Density-matrix bounds for singlet isodiazene (H₂NN) as the orbital space grows

The model geometry, chosen for the singlet, is planar C2v, with these bond lengths in Å: N1–N2 1.20; N1–H1, N1–H2 1.05. Angle: H1–N1–H2 111°. H(M) is the Coulomb Hamiltonian of 10 electrons in the 5 highest filled orbitals of restricted Hartree–Fock/cc-pVDZ and the first M − 5 of their MP2 natural virtual orbitals, with 3 inner orbitals (3 a₁) kept full. This finite model is defined by its integrals in double precision, and its lower bounds say nothing about the continuum.

Orbitals (C2v labels; main atomic weights; outer means beyond the valence shells):
1 (a₁): σ(N–N, N–H); N1 2p 41%, H 1s 22%, N2 2s 22%
2 (b₂): σ(N–H); N1 2p 59%, H 1s 28%
3 (a₁): on N2; N2 2p 50%, N2 2s 34%
4 (b₁): π(N1–N2); N1 2p 74%, N2 2p 25%
5 (b₂): on N2; N2 2p 81%, H 1s 16%
6 (b₁): π*(N1–N2); N2 2p 71%, N1 2p 26%
7 (b₂): σ*(N–H); H 1s 44%, N1 2p 35%, non-valence 15%
8 (a₁): σ*(N1–N2); N1 2p 34%, N2 2p 28%, non-valence 11%
9 (a₁): σ*(N–N, N–H); H 1s 45%, N1 2s 29%, non-valence 18%
10 (b₂): outer
11 (b₁): outer N1 p

E(M) is its lowest singlet eigenvalue, in millihartree (mEh) from the Hartree–Fock determinant Φ, at −109.9756 hartree. How tight are the lower bounds at M = 6, 7, 8, 9, 10 and 11, and does a bound for one space hold in the next?

Energy bounds are rounded outwards (lower ones down, upper ones up), and the tabulated MP2, CCSD and CCSD(T) energies towards E. The gaps and percentages that follow come from the printed numbers, and are rounded up where marked ≤.

⟨H⟩ is linear in the one- and two-electron density matrices (the moments), so its minimum under conditions that every state obeys is a lower bound, here certified in interval arithmetic. The minimizing moments are called the optimum. With annihilators a, occupations n = a†a and their total N, ⟨B†B⟩ ≥ 0 for any linear combination B of monomials aa (D), a†a† (Q) or a†a (G). For aaa (T1) or a†aa (T2), the three-electron terms cancel in ⟨B†B + BB†⟩ ≥ 0. The moments are spin-invariant, and obey the sum rules ⟨X(N − 10)⟩ = ⟨XS_z⟩ = 0 for X = 1 or a†a.

The MP2 occupations of orbitals 6 to 11 are 0.040, 0.025, 0.018, 0.016, 0.010, 0.0084. Full CI gives the trial states Ψ, which are numerically exact.
M | determinants | totally symmetric singlet functions | distinct moments | E ≤
6 | C(6,5)² = 36 | 9 | 120 | −26.4461
7 | C(7,5)² = 441 | 60 | 209 | −48.2596
8 | C(8,5)² = 3,136 | 326 | 337 | −75.706
9 | C(9,5)² = 15,876 | 1,408 | 534 | −101.735
10 | C(10,5)² = 63,504 | 5,068 | 806 | −122.745
11 | C(11,5)² = 213,444 | 15,512 | 1,081 | −137.672

Lower bounds, each with its gap over the correlation energy −E(M) and its seconds:
M | DQ | DQG | DQG+T1 | DQG+T1+T2
6 | −26.4462 (≤ 0.00038%, 0.04) | −26.4462 (≤ 0.00038%, 0.07) | −26.4462 (≤ 0.00038%, 0.1) | −26.4462 (≤ 0.00038%, 0.3)
7 | −144.1 (199%, 0.05) | −50.74 (5.1%, 0.1) | −50.197 (4.0%, 0.2) | −48.3404 (0.17%, 0.9)
8 | −447 (490%, 0.1) | −83.06 (9.7%, 0.2) | −80.73 (6.6%, 0.4) | −75.911 (0.27%, 1.8)
9 | −811 (697%, 0.2) | −126.6 (24%, 0.3) | −111.91 (10%, 0.8) | −102.301 (0.56%, 5.2)
10 | −1335 (988%, 0.3) | −151.4 (23%, 0.6) | −134.34 (9.4%, 1.3) | −123.453 (0.58%, 13)
11 | −1550 (1026%, 0.6) | −172.4 (25%, 1.1) | −153.07 (11%, 3.0) | −138.554 (0.64%, 38)
At M = 6 there are only two holes, for which Q is exact.

At M = 7 (moments are uncertified), the DQG optimum violates T1, for example on orbitals 2 [σ(N–H)], 3, 5 [on N2] and 7 [σ*(N–H)]. Take B₁ = a₃↓a₃↑a₂↑, B₂ = a₅↓a₅↑a₂↑ and B₃ = a₇↓a₇↑a₂↑ (braces are anticommutators).
rounded mean of | Ψ | DQG
{B₁†, B₁} = n₂↑n₃↑n₃↓ + (1−n₂↑)(1−n₃↑)(1−n₃↓) = 1 − n₂↑ − n₃↑ − n₃↓ + n₂↑n₃↑ + n₂↑n₃↓ + n₃↑n₃↓ | 0.99311 | 0.99244
{B₂†, B₂} = n₂↑n₅↑n₅↓ + (1−n₂↑)(1−n₅↑)(1−n₅↓) | 0.98577 | 0.98667
{B₃†, B₃} = n₂↑n₇↑n₇↓ + (1−n₂↑)(1−n₇↑)(1−n₇↓) | 0.00356 | 0.00406
{B₁†, B₂} = [n₂↑ + (1−n₂↑)]a†₃↑a†₃↓a₅↓a₅↑ = a†₃↑a†₃↓a₅↓a₅↑ | 0.00200 | 0.00261
{B₁†, B₃} = [n₂↑ + (1−n₂↑)]a†₃↑a†₃↓a₇↓a₇↑ = a†₃↑a†₃↓a₇↓a₇↑ | −0.01238 | −0.01876
{B₂†, B₃} = [n₂↑ + (1−n₂↑)]a†₅↑a†₅↓a₇↓a₇↑ = a†₅↑a†₅↓a₇↓a₇↑ | −0.05462 | −0.06324
For B = B₁ + 3B₂ + 41B₃, the last column gives ⟨B†B + BB†⟩ = 0.99244 + 9×0.98667 + 1681×0.00406 + 6×0.00261 − 82×0.01876 − 246×0.06324 = −0.38237, against 1.40972 in Ψ. Alone, this 3×3 block gives E ≥ −50.72, closing 0.8% of the gap.

At M = 7, the DQG optimum violates T2, for example on orbitals 2 [σ(N–H)], 5 [on N2] and 7 [σ*(N–H)]. Take B₁ = a†₇↓a₇↑a₂↑ and B₂ = a†₇↓a₇↑a₅↑.
rounded mean of | Ψ | DQG
{B₁†, B₁} = n₂↑n₇↑(1−n₇↓) + (1−n₂↑)(1−n₇↑)n₇↓ = n₇↓ + n₂↑n₇↑ − n₂↑n₇↓ − n₇↑n₇↓ | 0.00335 | 0.00236
{B₂†, B₂} = n₅↑n₇↑(1−n₇↓) + (1−n₅↑)(1−n₇↑)n₇↓ | 0.00186 | 0.00080
{B₁†, B₂} = [n₇↑(1−n₇↓) − (1−n₇↑)n₇↓]a†₂↑a₅↑ = (n₇↑ − n₇↓)a†₂↑a₅↑ | 0.00227 | 0.00192
In the last column the cross term's size exceeds the Cauchy–Schwarz limit √(0.00236×0.00080) = 0.00137. For B = B₁ − B₂, ⟨B†B + BB†⟩ = 0.00236 + 0.00080 − 2×0.00192 = −0.00068, against 0.00067 in Ψ. Alone, this 2×2 block gives E ≥ −50.69, closing 2.0% of the gap.

At M = 8, the DQG optimum violates T1, for example on orbitals 2 [σ(N–H)], 5 [on N2] and 7 [σ*(N–H)]. Take B₁ = a₅↓a₅↑a₂↑ and B₂ = a₇↓a₇↑a₂↑.
rounded mean of | Ψ | DQG
{B₁†, B₁} = n₂↑n₅↑n₅↓ + (1−n₂↑)(1−n₅↑)(1−n₅↓) = 1 − n₂↑ − n₅↑ − n₅↓ + n₂↑n₅↑ + n₂↑n₅↓ + n₅↑n₅↓ | 0.9846 | 0.9848
{B₂†, B₂} = n₂↑n₇↑n₇↓ + (1−n₂↑)(1−n₇↑)(1−n₇↓) | 0.0035 | 0.0036
{B₁†, B₂} = [n₂↑ + (1−n₂↑)]a†₅↑a†₅↓a₇↓a₇↑ = a†₅↑a†₅↓a₇↓a₇↑ | −0.0538 | −0.0665
In the last column the cross term's size exceeds the Cauchy–Schwarz limit √(0.9848×0.0036) = 0.0595. For B = B₁ + 12B₂, ⟨B†B + BB†⟩ = 0.9848 + 144×0.0036 − 24×0.0665 = −0.0928, against 0.1974 in Ψ. Alone, this 2×2 block gives E ≥ −82.99, closing 1.0% of the gap.

At M = 8, the DQG optimum violates T2, for example on orbitals 2 [σ(N–H)], 3, 5 [on N2], 7 [σ*(N–H)] and 8 [σ*(N1–N2)]. Take B₁ = a†₃↑a₅↑a₂↑ and B₂ = a†₈↑a₇↑a₅↑.
rounded mean of | Ψ | DQG
{B₁†, B₁} = n₂↑(1−n₃↑)n₅↑ + (1−n₂↑)n₃↑(1−n₅↑) = n₃↑ − n₂↑n₃↑ + n₂↑n₅↑ − n₃↑n₅↑ | 0.0073 | 0.0089
{B₂†, B₂} = n₅↑n₇↑(1−n₈↑) + (1−n₅↑)(1−n₇↑)n₈↑ | 0.0043 | 0.0004
{B₁†, B₂} = −[n₅↑ + (1−n₅↑)]a†₂↑a†₈↑a₇↑a₃↑ = −a†₂↑a†₈↑a₇↑a₃↑ | −0.0033 | −0.0035
In the last column the cross term's size exceeds the Cauchy–Schwarz limit √(0.0089×0.0004) = 0.0019. For B = B₁ + 2B₂, ⟨B†B + BB†⟩ = 0.0089 + 4×0.0004 − 4×0.0035 = −0.0035, against 0.0113 in Ψ. Alone, this 2×2 block gives E ≥ −83.00, closing 0.8% of the gap.

The best bounds enclose the fall in E at each step. The last two columns name the first trial state that lies below the smaller space's lower bound.
step | at least | at most | undercuts DQG | undercuts DQ
6 → 7 | −26.4462 − (−48.2596) = 21.8134 | −26.4461 − (−48.3404) = 21.8943 | M = 7 | M = 7
7 → 8 | −48.3404 − (−75.706) = 27.3656 | −48.2596 − (−75.911) = 27.6514 | M = 8 | none here
8 → 9 | −75.911 − (−101.735) = 25.824 | −75.706 − (−102.301) = 26.595 | M = 9 | none here
9 → 10 | −102.301 − (−122.745) = 20.444 | −101.735 − (−123.453) = 21.718 | M = 11 | none here
10 → 11 | −123.453 − (−137.672) = 14.219 | −122.745 − (−138.554) = 15.809 | none here | none here
So a bound does not carry over: the best one for M = 6, 7, 8, 9 or 10 is provably false in the next space.

Floating-point approximations, and the side of E(M) on which the bounds put them:
M | MP2 | CCSD | CCSD(T)
6 | −16.8 above | −26.4461 undecided | −26.4461 undecided
7 | −34.7 above | −47.58 above | −48.05 above
8 | −63.5 above | −74.32 above | −75.39 above
9 | −84.5 above | −99.85 above | −101.28 above
10 | −105.0 above | −120.7 above | −122.20 above
11 | −120.1 above | −134.9 above | −137.05 above
With all 30 virtual orbitals, MP2 gives −252.5.